Free energy of a mixed-spin Heisenberg cluster of seven sites

Quantum spins a, d, g of size 1 and b, c, e, f of size 1/2 have H = ΣJ S·S′ = a·b + a·f + b·g + c·d + d·e + f·g + 3 (b·c + c·e + e·f). With ħ and Boltzmann's constant 1, bound F = −T ln Z at T = 2.

Bounds are rounded outwards (lower ones down, upper ones up), and the gaps between them come from the printed numbers.

There are 3³ × 2⁴ = 432 states. With X = S(S + 1) = 2 and 3/4, the means mₙ of Hⁿ over them are m₁ = 0, m₂ = ΣJ²XX′/3 = (6×(3/4)×2 + 3×9×(3/4)²)/3 = 129/16 and, with one triangle, cde, m₃ = (2/3)ΣΠ(JX) − ΣJ³XX′/6 = (2/3)(27/8) − (873/16)/6 = −219/32. Exact integer traces give the next ones as 115235/768, −71265/256, 45836179/12288, −244400359/24576.

Adding angular momenta, b·(a + g) ≥ −3/2, f·(a + g) ≥ −3/2, 3 c·(b + e) ≥ −3, d·(c + e) ≥ −2 and 3 e·f ≥ −9/4, so H ≥ −41/4. Parallel spins give the ceiling 21/4.

Z/432 is the mean over the spectrum of φ(x) = exp(−(1/2)x), whose derivatives alternate in sign. A Gauss, Radau or Lobatto rule replaces the spectrum by a few weighted nodes with the same first K moments. It fixes none, one or both of those two ends as nodes, and the others are the roots of an orthogonal polynomial. By Hermite's remainder it overestimates Z if it has a node at −41/4, and otherwise underestimates it.
K = 2: Radau gives (129/1810) φ(−41/4) + 0.9287 φ(129/164) ≈ 11.986 + 0.627, so F ≥ −17.207.
   Radau gives (147/190) φ(−43/28) + (43/190) φ(21/4) ≈ 1.667 + 0.016, so F ≤ −13.178.
K = 3: Lobatto gives 0.028616 φ(−41/4) + 0.8035 φ(−357/488) + 0.16784 φ(21/4) ≈ 4.812 + 1.158 + 0.012, so F ≥ −15.715.
   Gauss, from the roots of 688x² + 584x − 5547, gives 0.42609 φ(−3.2954) + 0.5739 φ(2.447) ≈ 2.214 + 0.169, so F ≤ −13.873.
K = 4: Radau, from the roots of x² − 0.2919x − 7.165, gives 0.008894 φ(−41/4) + 0.50553 φ(−2.5348) + 0.4856 φ(2.827) ≈ 1.496 + 1.795 + 0.118, so F ≥ −14.590.
   Radau, from the roots of 395568x² + 1187680x − 1880981, gives 0.2829 φ(−4.149) + 0.6313 φ(1.146) + 0.08575 φ(21/4) ≈ 2.252 + 0.356 + 0.006, so F ≤ −14.058.
K = 5: Lobatto, from the roots of x² + 2.0694x − 5.4378, gives 0.003241 φ(−41/4) + 0.3423 φ(−3.586) + 0.58258 φ(1.5165) + 0.07186 φ(21/4) ≈ 0.5451 + 2.0563 + 0.2729 + 0.0052, so F ≥ −14.253.
   Gauss, from the roots of x³ + 1.2096x² − 17.584x − 2.9084, gives 0.19058 φ(−4.7689) + 0.5415 φ(−0.1638) + 0.2679 φ(3.723) ≈ 2.068 + 0.588 + 0.042, so F ≤ −14.121.
K = 6: Radau, from the roots of x³ + 0.091497x² − 17.257x + 5.1028, gives 0.0011333 φ(−41/4) + 0.23592 φ(−4.3394) + 0.54166 φ(0.29769) + 0.2213 φ(3.950) ≈ 0.1906 + 2.0656 + 0.4667 + 0.0307, so F ≥ −14.163.
   Radau, from the roots of x³ + 4.03894x² − 9.08848x − 16.3624, gives 0.135243 φ(−5.18333) + 0.41386 φ(−1.2944) + 0.40215 φ(2.439) + 0.048751 φ(21/4) ≈ 1.8058 + 0.7905 + 0.1188 + 0.0035, so F ≤ −14.137.

Twenty traces took 0.09 s. Gaps are relative to −T ln 432 − F, which is 2.00 at the last row's midpoint.
K | F ≥ | F ≤ | gap
6 | −14.163 | −14.137 | 1.3%
7 | −14.1437 | −14.1397 | 0.20%
8 | −14.14092 | −14.14032 | 0.030%
9 | −14.140475 | −14.140398 | 0.0039%
10 | −14.140423 | −14.140412 | 0.00055%
11 | −14.1404151 | −14.1404139 | 6.0×10⁻⁵%
For the lower bound at K = 6, the bond-by-bond floor −51/4 gives −14.180, and the floor −6.30 from a certified diagonalization gives −14.146.

The susceptibility has χT = tr M²e^(−H/T)/Z, with M = ΣSᶻ. The same rules bound that trace, on the spectrum weighted by M², and it is divided by the opposite bound on Z. The mean of M² over all states is ΣX/3 = 3, that of M²H is (2/9)ΣJXX′ = 25/8, and higher powers of H give 2017/72, 6143/128, 135921/256, 16057165/18432. With K = 12:
T | F ≥ | F ≤ | χT ≥ | χT ≤
8 | −49.065 | −49.064 | 2.641 | 2.642
4 | −25.317 | −25.316 | 2.352 | 2.353
2 | −14.141 | −14.140 | 1.973 | 1.974
1 | −9.364 | −9.363 | 1.666 | 1.667
1/2 | −7.52 | −7.44 | 1.22 | 1.71